Is Seidl's plan optimal for three electrons with a softened Coulomb repulsion?

On a continuous line, the unit cells from x = 0 to 7 have constant densities ρ = A 0.1, B 0.3, C 0.7, D 0.85, E 0.65, F 0.3, G 0.1. Pairs at distance d repel with w = 1/√(d² + 9). V is the least mean repulsion of any plan, a joint distribution of the 3 positions with density ρ.

Bounds on V are rounded outwards (lower ones down, upper ones up), and percentages come from the printed numbers. Numbers after “at least” are rounded down, and those after “within” up, as is the constant κ.

With ∫xρ = 10.45 and ∫x²ρ = 42.20, the mean d² of a pair is at most (42.20 − 109.2/3) = 5.80, which would need a fixed centre of mass. As w is falling and convex in d², V ≥ 0.779.

The running totals of ρ are 0.1, 0.4, 1.1, 1.95, 2.6, 2.9, 3. Seidl's plan puts particles where they reach t, t + 1 and t + 2, for t uniform in (0, 1), moving linearly through
t | positions | repulsion, at the unrounded positions
0 | 0, 2.86, 4.08 | 0.748
0.1 | 1, 3, 4.23 | 0.813
0.4 | 2, 3.35, 4.69 | 0.856
0.6 | 2.29, 3.59, 5 | 0.855
0.9 | 2.71, 3.94, 6 | 0.808
0.95 | 2.79, 4, 6.5 | 0.775
1 | 2.86, 4.08, 7 | 0.743
Integrating over t gives V ≤ 0.8263045. The plan would be optimal if w were convex in d, but w is concave below d ≈ 2.12. The tangent at d = 3.82 stays under w down to 0, and using it on that stretch makes w convex and gives V ≥ 0.7952622. The two differ because neighbours come within 1.22.

A plan on cell centres becomes a continuous one, with the same distances, when all particles slide together across their cells. This one gives V ≤ 0.8263:
probability | cells | d | repulsion, rounded
0.1 | ADE | 3, 4, 1 | 0.2357 + 0.2000 + 0.3162 = 0.7519
0.25 | BDE | 2, 3, 1 | 0.2774 + 0.2357 + 0.3162 = 0.8293
0.05 | BEE | 3, 3, 0 | 0.2357 + 0.2357 + 0.3333 = 0.8047
0.1 | CCF | 0, 3, 3 | 0.3333 + 0.2357 + 0.2357 = 0.8047
0.2 | CDE | 1, 2, 1 | 0.3162 + 0.2774 + 0.3162 = 0.9098
0.2 | CDF | 1, 3, 2 | 0.3162 + 0.2357 + 0.2774 = 0.8293
0.1 | CDG | 1, 4, 3 | 0.3162 + 0.2000 + 0.2357 = 0.7519

For a lower bound, take any plan and round each coordinate up or down at random, independently and without bias, to a mesh of spacing h. That adds a variance of h²/6 on average, so if w″ ≤ κ the repulsion rises by at most κh²/6 for each pair, or κh²/2 in all. Here w″ peaks at d² = 13.5, and κ = 0.0075 suffices. Whatever the plan, each cell's weight goes equally to its ends, giving node occupations m. So for any potential u on the nodes, the rounded plan costs at least the mesh bound, Σmu + min(repulsion − Σu), minimized over all their configurations. For h = 1, with an optimal u rounded:
x = 0, 1, 2, 3, 4, 5, 6, 7: m = 0.05, 0.2, 0.5, 0.775, 0.75, 0.475, 0.2, 0.05; u = 0, 0.0714, 0.1547, 0.2135, 0.2135, 0.1547, 0.0714, 0
Rounded down, Σmu is 0.50498 and the minimum is 0.30633, with particles at 0, 4 and 4.

Finer meshes, with upper bounds from sliding plans across cells of side h (the best of which stands for V in gap/V), give
h | nodes | mesh bound | κh²/2, rounded up | V ≥ | V ≤ | gap/V | time
1 | 8 | 0.8113 | 0.0038 | 0.8075 | 0.8263 | 2.3% | <0.01 s
1/2 | 15 | 0.8166 | 0.0010 | 0.8156 | 0.8202 | 0.56% | <0.01 s
1/4 | 29 | 0.81778 | 0.00024 | 0.81754 | 0.81871 | 0.14% | 0.01 s
1/8 | 57 | 0.818129 | 0.000059 | 0.818070 | 0.818357 | 0.035% | 0.03 s
1/16 | 113 | 0.818222 | 0.000015 | 0.818207 | 0.818280 | 0.0089% | 0.1 s
1/32 | 225 | 0.8182454 | 0.0000037 | 0.8182417 | 0.8182596 | 0.0022% | 0.8 s

In the finest mesh plan, particles can coincide, and the centre of mass has variance 0.12, against 0.32 in Seidl's. A particle's mean distance to its nearest neighbour, by its cell, is (uncertified)
cell | A | B | C | D | E | F | G
Seidl's plan | 2.43 | 1.68 | 1.27 | 1.28 | 1.30 | 1.74 | 2.50
mesh plan | 3.42 | 2.29 | 0.71 | 0.78 | 0.78 | 2.37 | 3.43

The best of these bounds are 0.8182417 ≤ V ≤ 0.8182596, so Seidl's plan is too high by at least 0.98%. Changing the range in w = 1/√(d² + s), and taking the better of the mesh h = 1/16 and the bounds from Seidl's plan:
s | V ≥ | V ≤ | Seidl's plan | which is
1 | 1.429034 | 1.429134 | 1.429134 | within 0.0070%, but not proved optimal
4 | 1.06653 | 1.06669 | 1.07025 | too high by at least 0.33%
25 | 0.54791 | 0.54795 | 0.55221 | too high by at least 0.77%
81 | 0.32271 | 0.32273 | 0.32402 | too high by at least 0.39%